A local energy with a node for a quadratic-plus-quartic potential in two dimensions

(a) A particle in two dimensions has H = −∇² + V with V = 2r⁴ − 2r² (ħ²/2m = 1). E₀ < E₁ < … are its levels with angular momentum ℓ = 2. Bound the excited level E₁.
(b) As in (a), with V = 9r⁴ − 2r².

Bounds are rounded outwards (lower ones down, upper ones up). Gaps and percentages come from the rounded numbers as printed.

(a) Writing ψ = r²e^(2iθ)f(r) makes f a radial function in 6 dimensions, with ∇²f = f″ + 5f′/r and weight r⁵.

Let ξ = P exp(−∫W dr) have one node. States that vanish at ξ's node form a subspace of codimension one, on which Barta's argument works on each side, so E₁ ≥ inf U with U = Hξ/ξ = V + div W − W² + (2WP′ − ∇²P)/P and div W = W′ + 5W/r. W is chosen to cancel the pole, and primes mean d/dr.

Take P = r² − 4/3 and W = 9r/4. Then
  2WP′ − ∇²P = 9r² − 12 = 9(r² − 4/3)
  V + div W − W² = 2r⁴ − 113r²/16 + 27/2
  U = 2r⁴ − 113r²/16 + 45/2
  U − 65/4 = 2r⁴ − 113r²/16 + 25/4 = 2(r² − 113/64)² + 31/2048 ≥ 0
so E₁ ≥ 65/4 > 16.2.

Upper bound. The eigenvalues of H on any two-dimensional subspace, its Ritz values, lie above E₀ and E₁ in turn. Take φ = √r·e^(−3r²/2) and the orthogonal χ = (r² − 7/6)φ. Matrix elements are taken as (g, Hh) = ∫(g′h′ + Vgh). Averaging over the normalized φ², ⟨rⁿ⁺²⟩/⟨rⁿ⟩ = (n + 7)/6, so ⟨1/r²⟩ = 6/5, ⟨r²⟩ = 7/6, ⟨r⁴⟩ = 7/4, ⟨r⁶⟩ = 77/24 and ⟨r⁸⟩ = 1001/144. Then
  (φ, Hφ) = ⟨2r⁴ + 7r² − 3 + 1/(4r²)⟩ = 7/2 + 49/6 − 3 + 3/10 = 269/30
  (φ, Hχ) = ⟨2r⁶ + 14r⁴/3 − 103r²/6 + 19/4 − 7/(24r²)⟩ = 77/12 + 49/6 − 721/36 + 19/4 − 7/20 = −47/45
  (χ, Hχ) = ⟨2r⁸ + 7r⁶/3 − 515r⁴/18 + 331r²/9 − 7 + 49/(144r²)⟩ = 1001/72 + 539/72 − 3605/72 + 2317/54 − 7 + 49/120 = 4123/540
  ‖χ‖² = ⟨r⁴ − 7r²/3 + 49/36⟩ = 7/4 − 49/18 + 49/36 = 7/18
The Ritz values solve (E − 269/30)(E − 589/30) = 4418/1575, so E₀ ≤ 143/10 − √((16/3)² + 4418/1575) < 8.8 and E₁ ≤ 143/10 + √((16/3)² + 4418/1575) < 19.9.

So 16.2 ≤ E₁ ≤ 19.9, a gap of 34% of the spacing E₁ − E₀ (11.0). Numerically (uncertified) E₁ ≈ 19.72. On the same scale the lower bound misses it by 32%, and the upper by 1.6%.

(b) Take P = r² − 2/3 and W = 9r/2. Then
  2WP′ − ∇²P = 18r² − 12 = 18(r² − 2/3)
  V + div W − W² = 9r⁴ − 89r²/4 + 27
  U = 9r⁴ − 89r²/4 + 45
  U − 187/6 = 9r⁴ − 89r²/4 + 83/6 = 9(r² − 89/72)² + 47/576 ≥ 0
so E₁ ≥ 187/6 > 31.16.

Upper bound. Take φ = √r·e^(−5r²/2) and the orthogonal χ = (r² − 7/10)φ. Averaging over the normalized φ², ⟨rⁿ⁺²⟩/⟨rⁿ⟩ = (n + 7)/10, so ⟨1/r²⟩ = 2, ⟨r²⟩ = 7/10, ⟨r⁴⟩ = 63/100, ⟨r⁶⟩ = 693/1000 and ⟨r⁸⟩ = 9009/10000. Then
  (φ, Hφ) = ⟨9r⁴ + 23r² − 5 + 1/(4r²)⟩ = 567/100 + 161/10 − 5 + 1/2 = 1727/100
  (φ, Hχ) = ⟨9r⁶ + 167r⁴/10 − 311r²/10 + 19/4 − 7/(40r²)⟩ = 6237/1000 + 10521/1000 − 2177/100 + 19/4 − 7/20 = −153/250
  (χ, Hχ) = ⟨9r⁸ + 52r⁶/5 − 5279r⁴/100 + 963r²/25 − 21/5 + 49/(400r²)⟩ = 81081/10000 + 9009/1250 − 332577/10000 + 6741/250 − 21/5 + 49/200 = 25333/5000
  ‖χ‖² = ⟨r⁴ − 7r²/5 + 49/100⟩ = 63/100 − 49/50 + 49/100 = 7/50
The Ritz values solve (E − 1727/100)(E − 3619/100) = 23409/8750, so E₀ ≤ 2673/100 − √((473/50)² + 23409/8750) < 17.13 and E₁ ≤ 2673/100 + √((473/50)² + 23409/8750) < 36.34.

So 31.16 ≤ E₁ ≤ 36.34, a gap of 27% of the spacing E₁ − E₀ (19.0). Numerically (uncertified) E₁ ≈ 36.104. On the same scale the lower bound misses it by 26%, and the upper by 1.2%.